A quantum dot of ten unit cubes in two layers

Layer 1:
A · ·
B C D
E · ·

Layer 2:
· · F
G H I
· J ·

Layers are stacked along z, with x to the right and y up the page. Bound the lowest eigenvalue λ of the continuum −∇² in the union of A to J, with ψ = 0 on its surface. How is the kinetic energy shared between the directions?

Bounds, including the ranges in percent, are rounded outwards (lower ones down, upper ones up). Gaps and those ranges come from the printed bounds.

Enlarging the dot lowers λ, so the enclosing 3×3×2 box gives λ ≥ π²(1/9 + 1/9 + 1/4) ≥ 4.660. The ball of the same volume 10, with a radius just under 1.3366, lies lower too (Faber–Krahn), so λ ≥ π²/1.3366² ≥ 5.524. Along a wall-to-wall chord of length ℓ, the kinetic energy is at least π²/ℓ² per unit probability. Summed over the axis-parallel chords through a point, 1/ℓ² is 1/9 + 1/9 + 1/4 = 17/36 in B; 1/9 + 1/4 + 1/4 = 11/18 in H and I; 1/9 + 1/4 + 1 = 49/36 in C, D and G; 1/9 + 1 + 1 = 19/9 in A and E; 1/4 + 1 + 1 = 9/4 in F and J. So λ ≥ 17π²/36 ≥ 4.660.

A plane section, which costs at least its own lowest level (certified separately), can replace two of the chords. Each cube then pays for its section and for the chord normal to it.

normal | sections and their lower bounds | a cheapest cube | λ ≥
x | ABEG 8.10; CHJ, DFI 9.58 | B: 8.10 + π²/9 | 9.19
y | BCDGHI 3.56; A, E, F, J 19.73 | B: 3.56 + π²/9 | 4.65
z | FGHIJ 7.68; ABCDE 8.00 | G: 7.68 + π²/4 | 10.14

The inscribed 3×1×2 box BCDGHI gives λ ≤ 49π²/36 ≤ 13.44. A better trial state mixes the normalized ground states of four boxes, each extended by zero: u₁ on BCDGHI (3×1×2, level 13.44), u₂ on ABE (1×3×1, level 20.84), u₃ on FI (1×2×1, level 22.21) and u₄ on HJ (1×2×1, level 22.21). Where they overlap, (∫uᵢuⱼ, ∫∇uᵢ·∇uⱼ) is (0.153, 0.718) for u₁u₂; (0.129, 0.779) for u₁u₃; (0.258, 1.56) for u₁u₄. These are rounded to the safe side, and ψ = 10u₁ + 2u₂ + u₃ + 2u₄ has ∫ψ² ≥ 128.02 and ∫|∇ψ|² ≤ 1645.11, so λ ≤ 12.86.

Hersch's method gives each shared face its own number p, and adds p∫ψ² over that face to the energy on one side and −p∫ψ² on the other, which changes nothing in total. Each cube then separates into intervals with these Robin coefficients at their ends (∞ at walls), and λ is at least the lowest cube's level. The table gives each interval's two coefficients and its ground state, with rounded constants and coordinates measured within the cube, and adds up the exact levels, each rounded down.

cube | x ends: ground state | y | z | level ≥
A | (∞, ∞): sin(πx) | (−3, ∞): sinh(2.98(1−y)) | (∞, ∞): sin(πz) | 9.86 − 8.91 + 9.86 = 10.81
B | (∞, 0.4): sin(1.79x) | (3, 3): sin(1.98y + 0.58) | (∞, 0.8): sin(1.96z) | 3.20 + 3.90 + 3.83 = 10.93
C | (−0.4, 0.6): sinh(0.194(1−x) + 0.33) | (∞, ∞): sin(πy) | (∞, −0.6): sin(1.05z) | −0.04 + 9.86 + 1.10 = 10.92
D | (−0.6, ∞): sin(1.05(1−x)) | (∞, ∞): sin(πy) | (∞, −1): z | 1.10 + 9.86 = 10.96
E | (∞, ∞): sin(πx) | (∞, −3): sinh(2.98y) | (∞, ∞): sin(πz) | 9.86 − 8.91 + 9.86 = 10.81
F | (∞, ∞): sin(πx) | (−3, ∞): sinh(2.98(1−y)) | (∞, ∞): sin(πz) | 9.86 − 8.91 + 9.86 = 10.81
G | (∞, −0.8): sin(0.759x) | (∞, ∞): sin(πy) | (−0.8, ∞): sin(0.759(1−z)) | 0.57 + 9.86 + 0.57 = 11.00
H | (0.8, 0.7): cos(1.15x − 0.61) | (3, ∞): sin(2.46(1−y)) | (0.6, ∞): sin(1.88(1−z)) | 1.32 + 6.03 + 3.53 = 10.88
I | (−0.7, ∞): sin(0.921(1−x)) | (∞, 3): sin(2.46y) | (1, ∞): sin(2.03(1−z)) | 0.84 + 6.03 + 4.11 = 10.98
J | (∞, ∞): sin(πx) | (∞, −3): sinh(2.98y) | (∞, ∞): sin(πz) | 9.86 − 8.91 + 9.86 = 10.81

Hence λ ≥ 10.81, set by A, E, F and J, which beats the planes' 10.14. Subdividing tightens this. Each row below uses the optimal p on its grid for the lower bound, and Rayleigh–Ritz with piecewise triquadratic functions for the upper one. Graded parts grow as 1:3:5 from both ends.

parts per side | numbers p | functions | lower | upper | gap/upper | time
1 | 11 | 23 | 10.93 | 12.37 | 12% | 10 ms
2 equal | 164 | 375 | 11.21 | 12.14 | 7.7% | 30 ms
4 equal | 1616 | 3983 | 11.58 | 12.02 | 3.7% | 0.3 s
4 graded | 1616 | 3983 | 11.70 | 11.99 | 2.4% | 0.3 s
6 graded | 5796 | 14663 | 11.82 | 11.97 | 1.3% | 2.3 s

Let T be the ground state's kinetic energy along one axis. Multiplying that term by t is the same as dividing lengths along the axis by √t, and the new level is at most 11.97 + (t − 1)T.

axis | t | lower | upper | hence
x | 0.64 | 10.99 | 11.29 | T ≤ 2.73
x | 1.44 | 12.42 | 12.69 | T ≥ 1.02
y | 0.64 | 9.06 | 9.22 | T ≤ 8.09
y | 1.44 | 14.44 | 14.89 | T ≥ 5.61
z | 0.64 | 10.54 | 10.85 | T ≤ 3.98
z | 1.44 | 13.00 | 13.27 | T ≥ 2.34

With 11.82 ≤ λ ≤ 11.97, T is 8% to 24% of λ along x (the best trial state has 14.3%), 46% to 69% of λ along y (the best trial state has 60.4%) and 19% to 34% of λ along z (the best trial state has 25.3%).